An electron in a hard sphere with a magnetic field

In atomic units and without spin, H = ½(p + A)², with A = 5(−y, x, 0), in the continuum ball r < 1, with ψ = 0 at its wall. Enclose E, the lowest level with L_z = −2 and even parity in z. Levels are counted within that sector.

Bounds are rounded outwards (lower ones and floors down, upper ones up). Gaps come from the printed numbers.

Split off U = 12.5(x² + y²), which is at least 0 in the ball. The rest, including 5L_z, separates, and local energies bound its first levels:
level | orbital | at least
1 | 3d | 6.60
2 | 5g | 23.47
3 | 4d | 31.35

Try f = r²(1 − r)Y(2, −2), where Y(ℓ, m) are normalized spherical harmonics with Condon–Shortley signs.
  (x² + y²)Y(2, −2) = r²[(6/7)Y(2, −2) − (2√3/21)Y(4, −2)], and ⟨r²⟩ = 28/55.
With ⟨½p²⟩ = 18, E ≤ 18 − 10 + 60/11 ≤ 13.46, and the variance is 163.4. Temple's bound E ≥ ⟨H⟩ − variance/(ρ − ⟨H⟩) needs a floor ρ under level 2 but above ⟨H⟩, and 23.47 is one.

To raise it, replace U by sU, so that every level rises with s. A floor ρ for one level then stays valid at larger s. There, each negative root of (H − ρ)v = μ(H − ρ)²v in a basis gives a floor ρ + 1/μ for one of the levels below (Lehmann). With 56 polynomials, and each s chosen beforehand from their Ritz values:
s | floor used | new floors, from level 1 | seconds, given the matrices
1 | 31.35 for level 3 | 11.11, 27.26 | 0.003
With ρ = 27.26 as the floor for level 2, the single function f gives about 13.455 − 163.4/13.81, so E ≥ 1. Four orthogonal functions, each normalized, do better:
function | row of H | row of H² | coefficient
r²(1 − r)Y(2, −2) | 13.455, 8.488, −1.117, 0 | 344.474, 871.554, −60.152, −34.570 | 50
r²(1 − r)(r − 7/10)Y(2, −2) | 8.488, 43.026, −0.693, −0.857 | 871.554, 3656.329, −84.851, −147.513 | −12
r⁴(1 − r)Y(4, −2) | −1.117, −0.693, 33.694, 18.716 | −60.152, −84.851, 2048.531, 4341.326 | 3
r⁴(1 − r)(r − 11/14)Y(4, −2) | 0, −0.857, 18.716, 83.593 | −34.570, −147.513, 4341.326, 15594.180 | −1
That mixture has ⟨H⟩ ≈ 29616.415/2654 ≈ 11.159, ⟨H²⟩ ≈ 337794.939/2654 ≈ 127.278 and variance 2.75, so 10.98 ≤ E ≤ 11.16.

Lehmann's lower bound is Temple's for the best mixture. Here it and Ritz's upper bound use polynomials in r, x, y and z that vanish at the wall, and Δ ≈ 16.2 is the distance to level 2.
degree | functions | Lehmann from 23.47 | Lehmann from 27.26 | Ritz | gap/Δ | seconds, given the matrices
3 | 1 | −3 | 1 | 14 | 0.80 | 0.003
4 | 2 | 10.92 | 10.99 | 11.20 | 0.013 | 0.003
5 | 4 | 10.93 | 10.99 | 11.16 | 0.010 | 0.005
6 | 6 | 11.1085 | 11.1118 | 11.1170 | 3.2e-4 | 0.004
7 | 9 | 11.1143 | 11.1153 | 11.1165 | 7.4e-5 | 0.006
9 | 16 | 11.1162444 | 11.1162461 | 11.1162501 | 2.5e-7 | 0.004

The best function has ⟨x² + y²⟩ ≈ 0.345 (f has 0.436), and its largest weights are 0.9967 on Y(2, −2), 0.0032 on Y(4, −2) and 4.9e-6 on Y(6, −2) (uncertified).

Scaling the applied field:
factor | steps in s | level 2's floor before | after | lower | upper
0.1 | 0 | 32.47 | 32.47 | 15.6557 | 15.6558
0.3 | 0 | 30.47 | 30.47 | 14.0301 | 14.0302
0.7 | 1 | 26.47 | 28.36 | 11.8652 | 11.8653
1 | 1 | 23.47 | 27.26 | 11.1162 | 11.1163
1.3 | 1 | 20.47 | 26.72 | 11.0082 | 11.0084